Is there a bond in the 6gπ state of CH⁶⁺?

An electron in ℝ³ has H = −½Δ − 6/r_A − 1/r_B in atomic units, with A and B fixed R apart. In ξ = (r_A+r_B)/R and η = (r_B−r_A)/R, the level that becomes 6g in the united atom, 6gπ, has axial angular momentum m = 1, one node in ξ and 3 nodes in η. With its energy E(R), does W = E + 6/R have a well, or dip under its limit at infinite R?

Bounds are rounded outwards (lower ones down, upper ones up), with distances after "good to" rounded up. The percentage and the limit on t come from the printed numbers, and are rounded down.

3pπ, 4dπ, 5fπ and 6gπ never cross, so at large R they end at −2 (n = 3 on A), −9/8 (n = 4 on A), −18/25 (n = 5 on A) and −1/2 (n = 6 on A), 6gπ with parabolic numbers n₁ = 1, n₂ = 3. There W ≈ −1/2 + 5/R − 3/R² + 11/(2R³) (uncertified), which repels at long range through the charges 1 and 5 of the fragments.

With E = −2p²/R², 2r_Ar_B(H−E) is the sum of X = −∂(ξ²−1)∂ + 1/(ξ²−1) + p²(ξ²−1) − 7Rξ on ξ > 1 and Y = −∂(1−η²)∂ + 1/(1−η²) + p²(1−η²) − 5Rη on |η| < 1. X's second eigenvalue α and Y's fourth β grow with p and cancel at the level, so 6gπ lies above a trial energy exactly when α + β > 0 there. On Laguerre and Legendre series, X and Y are diagonal plus a sum of squares. Dropping the squares beyond a cut gives exact floors under α and β, and zeroing the coefficients beyond it gives ceilings. At R = 11.5, cuts at N Laguerre and L Legendre terms give:
N | L | W ≥ | W ≤ | above −1/2?
3 | 5 | −0.814 | 0.074 | undecided
3 | 7 | −0.371 | −0.006 | yes
3 | 9 | −0.133 | −0.060 | yes
3 | 11 | −0.101 | −0.077 | yes
4 | 13 | −0.082 | −0.081 | yes

By the virial theorem the product RE falls as R grows, with slope −⟨−½Δ⟩. So a floor under E at R keeps W ≥ −1/2 inwards as far as (RE + 6)/(−1/2). From R = 80:
E(80) ≥ −0.513, so RW ≥ 80×(−0.513) + 6 = −35.04, good to 70.1.
E(70.1) ≥ −0.515, so RW ≥ 70.1×(−0.515) + 6 = −30.1015, good to 60.3.
E(60.3) ≥ −0.518, so RW ≥ 60.3×(−0.518) + 6 = −25.2354, good to 50.5.
E(50.5) ≥ −0.521, so RW ≥ 50.5×(−0.521) + 6 = −20.3105, good to 40.7.
E(40.7) ≥ −0.527, so RW ≥ 40.7×(−0.527) + 6 = −15.4489, good to 30.9.
E(30.9) ≥ −0.536, so RW ≥ 30.9×(−0.536) + 6 = −10.5624, good to 21.2.
E(21.2) ≥ −0.553, so RW ≥ 21.2×(−0.553) + 6 = −5.7236, good to 11.5.
E(11.5) ≥ −0.604, so RW ≥ 11.5×(−0.604) + 6 = −0.946, good to 1.9.
E(1.9) ≥ −0.693, so RW ≥ 1.9×(−0.693) + 6 = 4.6833, which isn't negative.
These 9 steps (70 ms) prove W ≥ −1/2 for all R ≤ 80. They exclude neither a well above −1/2 nor one beyond 80. The 5/R alone would allow steps of 5/(1/2) ≈ 10; the first is 9.9, and the shortest but the last 9.6.

At R = 11.5, E ≤ −0.6030 lies at least 0.103 under −1/2, which is at least 19.7% of the repulsion 6/11.5. Multiplying both charges by t and dividing R by t multiplies E by t² and the repulsion by t³, so 6gπ would dip under its limit for t < 0.197.